The mixture A₃B₂C in a one-dimensional trap, with contact forces

Three bosons A of mass 3, two bosons B of mass 1 and one particle C of mass 6 move in ℝ, each with p²/2m + ½mx² (ħ = ω = 1). A pair at distance r has V = 2δ(r) for AA, V = −2δ(r) for AB, V = −2δ(r) for AC, V = 2δ(r) for BB and V = 2δ(r) for BC. E is the ground-state energy.

Bounds, including those on the pairs' levels, are rounded outwards (lower ones down, upper ones up). The gap and percentages come from the printed numbers.

The total mass is 9 + 2 + 6 = 17. Post's identity makes H − 1/2 a sum of pair terms ½wp² + ½kr² + V, with k = mm′/17 and w = (m + m′)²/(17mm′). For gδ(r) the lowest level is η√(wk), where 2Γ(¾ − η/2)/Γ(¼ − η/2) = −γ and γ = g/(w³k)^¼.
pair | number | k | w | √(wk) | γ | η | level ≥
AA | 3 | 9/17 | 4/17 | 0.352941 | 6.94022 | 1.348105 | 0.4758
AB | 6 | 3/17 | 16/51 | 0.235294 | −7.3612159 | −27.089139 | −6.3740
AC | 3 | 18/17 | 9/34 | 0.52941 | −5.34258457 | −14.26286 | −7.5510
BB | 1 | 1/17 | 4/17 | 0.11765 | 12.021 | 1.40939 | 0.1658
BC | 2 | 6/17 | 49/102 | 0.4118 | 4.497 | 1.2765 | 0.5256
So E ≥ 0.5 + 3 × 0.4758 − 6 × 6.3740 − 3 × 7.5510 + 0.1658 + 2 × 0.5256 = −57.7526.

The internal kinetic energy of A₃ and B₂ can be reshared, since any normalized mix of pᵢ − P/N, pⱼ − P′/N′ and two species' relative momentum is conjugate to r, with P and P′ their total momenta. A share s from N bosons of total mass M gives like pairs w = 4s/M, and n unlike pairs √w = Σ√(s(N − 1)²/Mn) + √((M + M′)²/17MM′n). A gives 0.005 (was 9/17) to AA, 0.381 (was 2/17) to AB and 0.614 (was 6/17) to AC; B gives 0.998 (was 9/17) to AB, 0.001 (was 2/17) to BB and 0.001 (was 6/17) to BC (0.19 s to optimize).
pair | w, rounded down | √(wk) | γ | η | level ≥
AA | 0.005 × 4/9 ≥ 0.0022222 | 0.03430 | 229.1 | 1.4951 | 0.0512
AB | [√(0.381 × 2/27) + √(0.998 × 1/12) + √(121/1836)]² ≥ 0.50851 | 0.299561 | −5.1243323 | −13.119894 | −3.9303
AC | [√(0.614 × 4/27) + √(25/306)]² ≥ 0.34507 | 0.604457 | −4.379189 | −9.575673 | −5.7881
BB | 0.001 × 2 ≥ 0.0020000 | 0.01085 | 429.4 | 1.4974 | 0.0162
BC | [√(0.001 × 1/4) + √(8/51)]² ≥ 0.16963 | 0.2447 | 9.817 | 1.3901 | 0.3401
Now E ≥ 0.5 + 3 × 0.0512 − 6 × 3.9303 − 3 × 5.7881 + 0.0162 + 2 × 0.3401 = −39.5961.

From above take exp(−½Σar²), with a = −0.706 for AA, 1.35 for AB, 6.51 for AC, −0.357 for BB and −0.24 for BC. A pair has ⟨r²⟩ = (1/2)R and ⟨δ⟩ = 1/√(πR), where R is its resistance in a network of conductances a. Modes within A have stiffness −3 × 0.706 + 2 × 1.35 + 1 × 6.51 = 7.092 and within B have stiffness 3 × 1.35 − 2 × 0.357 − 1 × 0.24 = 3.096. Energies are rounded up.
pair | R | (1/4)a(1/m + 1/m′) | (1/4)kR | ⟨V⟩ | all such pairs
AA | 2/7.092 ≈ 0.2820 | −0.1176 | 0.0374 | 2.1249 | 6.1341
AB | (2/3)/7.092 + (1/2)/3.096 + 1/7.608 ≈ 0.38694 | 0.4500 | 0.0171 | −1.8139 | −8.0808
AC | (2/3)/7.092 + 1/19.02 ≈ 0.14658 | 0.8138 | 0.0389 | −2.9472 | −6.2835
BB | 2/3.096 ≈ 0.6460 | −0.1785 | 0.0095 | 1.4040 | 1.2350
BC | (1/2)/3.096 + 1/5.2454 ≈ 0.35214 | −0.0700 | 0.0311 | 1.9016 | 3.7254
With the centre of mass, E ≤ −2.7698.

So −39.5961 ≤ E ≤ −2.7698. The gap 36.8263 is 118% of the trial state's Σ|⟨V⟩| = 31.3, and resharing closed 33% of Post's. Gaussians of the unrounded widths overshoot the reshared levels by totals of 6.3392 for AA, 14.7723 for AB, 10.4050 for AC, 1.3981 for BB and 3.4260 for BC, leaving 0.4857 for the trial state's extra kinetic energy and rounding. Attraction wins, as E is below the free 3. Without the trap this state has internal energy −3.673 or less, so some of the atoms bind by themselves.

Changing only AB gives:
V for AB | A's share to AB | Post | reshared | upper
2δ(r) | 0.003 | −17.595 | −9.771 | 7.198
−δ(r) | 0.118 | −29.046 | −20.250 | 1.263
−4δ(r) | 0.696 | −172.508 | −103.446 | −21.780